Bounds from concavity in the ionic t–V model on a chain with triangles and four sites per cell at n = 1/2

Spinless fermions move on an infinite one-dimensional lattice with sites A, B, C and D in each cell. Each cell's bonds, with the far end's cell offset in brackets, are of four types:
  α: A–B, A–C
  β: A–D
  γ: B–C
  δ: A–A(1)
Coordination numbers are 5 for A, 2 for B and C, and 1 for D.

  H = Σ_bonds [−t T_ij + V q_i q_j] + Σ_sites ε q_i,

with T_ij = c†_i c_j + h.c. and q_i = n_i − ½. Here t = 1 and V = −1; ε = −2 on A; ε = 2 on B, C and D. There are n = 1/2 fermions per site, or 2 per cell, and e is the ground-state energy per site. What do energy bounds at other values of V prove about w = ⟨∂H/∂V⟩ per site, in any ground state at V = −1?

Bounds on e and w are rounded outwards (lower ones down, upper ones up), and a tiny safety margin can shift even round values. Gaps come from the printed numbers.

Here w = 0.5⟨q_i q_j on α bonds⟩ + 0.25⟨q_i q_j on β bonds⟩ + 0.25⟨q_i q_j on γ bonds⟩ + 0.25⟨q_i q_j on δ bonds⟩, averaged over equivalent terms. The ground state at V = −1 is a trial state at any other V, so e(V) ≤ e(−1) + (V + 1)w. A lower bound at a larger V therefore limits w from below, and one at a smaller V from above.

Lower bounds come from Anderson's argument. In a symmetry-averaged state equivalent terms have equal means, so one cell of H − μ Σ q_i has the same mean as any cluster operator h with the same total coefficient for each type of term. That mean is at least the lowest level of h over all particle numbers. The equivalent sites are B ~ C. The coefficients are optimized on the sites A0 A1 B1 C1 D1 A2, and then on A0 B0 C0 D0 A1 B1 C1 D1 A2 B2 C2 D2 A3, in 2 s a point. Sites are named by position, so B1 is site B of cell 1. Upper bounds are from matrix-product states of bond dimension up to 56. The gap between the two is given relative to the energy that the upper bound gains over uncorrelated sites, filled at random so as to minimize just the on-site terms.

At V = −1, with sites numbered from 1 as listed, the coefficients on six sites, at μ = 1.49, round to
  h = −2(T_23 + T_24)/2 − T_25 − T_34 − (T_12 + T_26)/2 − 2(q_2 q_3 + q_2 q_4)/2 − q_2 q_5 − q_3 q_4 − (q_1 q_2 + q_2 q_6)/2 + 0.17(q_1 + q_6)/2 − 3.66 q_2 + 1.02(q_3 + q_4)/2 + 0.51 q_5.
With 0, 1, 2, … fermions the lowest levels are about −0.27, −2.98, −3.12, −3.202, −3.201, −2.74, −2.23. The proved minimum gives e ≥ −3.2023/4 ≥ −0.8006. A separate certificate, not shown, has less rounded coefficients, and its own minimum over all particle numbers gives −0.8004.

At V = −2, the coefficients on six sites, at μ = 1.24, round to
  h = −2(T_23 + T_24)/2 − T_25 − T_34 − (T_12 + T_26)/2 − 4(q_2 q_3 + q_2 q_4)/2 − 2 q_2 q_5 − 2 q_3 q_4 − 2(q_1 q_2 + q_2 q_6)/2 + 0.47(q_1 + q_6)/2 − 3.71 q_2 + 1.52(q_3 + q_4)/2 + 0.76 q_5.
The levels are about −2.02, −3.075, −3.047, −3.074, −3.075, −2.95, −2.98. The proved minimum gives e ≥ −3.0755/4 ≥ −0.7689.

The table's other lower bounds, including all those on 13 sites, come from separate certificates that are not shown. Unless stated otherwise, what follows uses the better lower bound in each row.
V | lower bound, 6 sites | lower bound, 13 sites | upper bound | uncorrelated sites | gap
−4 | −1.2501 | −1.2501 | – | – | –
−3 | −0.9376 | −0.9376 | – | – | –
−2 | −0.7689 | −0.7562 | −0.7512 | −0.5139 | 2.1%
−1.5 | −0.7790 | −0.7646 | – | – | –
−1 | −0.8004 | −0.7875 | −0.7845 | −0.5069 | 1.1%
−0.75 | −0.8138 | −0.8019 | – | – | –
−0.5 | −0.8286 | −0.8176 | −0.8146 | −0.5035 | 0.96%
−0.25 | −0.8447 | −0.8344 | – | – | –
0 | −0.8618 | −0.8520 | – | – | –

The chords from V = −1 are:
  to −4: w ≤ (−0.7845 + 1.2501)/3 ≤ 0.156
  to −3: w ≤ (−0.7845 + 0.9376)/2 ≤ 0.077
  to −2: w ≤ (−0.7845 + 0.7562) ≤ −0.028
  to −1.5: w ≤ (−0.7845 + 0.7646)/0.5 ≤ −0.039
  to −0.75: w ≥ (−0.8019 + 0.7845)/0.25 ≥ −0.070
  to −0.5: w ≥ (−0.8176 + 0.7845)/0.5 ≥ −0.067
  to −0.25: w ≥ (−0.8344 + 0.7845)/0.75 ≥ −0.067
  to 0: w ≥ (−0.8520 + 0.7845) ≥ −0.068
So −0.067 ≤ w ≤ −0.039, from V = −0.5 and −1.5. The trial state has −0.054 (uncertified). With six sites the range is −0.078 to −0.015. The short chord to −0.75 is not the best, and over so small a step the gap 0.003 amounts to 0.012 in w.

At V = −2 the best chords go to −1.5 and −3: w ≥ (−0.7646 + 0.7512)/0.5 ≥ −0.027 and w ≤ (−0.7512 + 0.9376) ≤ 0.187, against −0.005 in the trial state.
At V = −0.5 the best chords go to 0 and −1: w ≥ (−0.8520 + 0.8146)/0.5 ≥ −0.075 and w ≤ (−0.8146 + 0.7875)/0.5 ≤ −0.054, against −0.065 in the trial state.
Thus w falls by at least 0.027 from V = −2 to −0.5. Concavity also fills in the table: e(−0.875) is at least the average of −0.7875 and −0.8019, so at least −0.7947, and at most −0.7845 + 0.125 × (−0.039) ≤ −0.7893.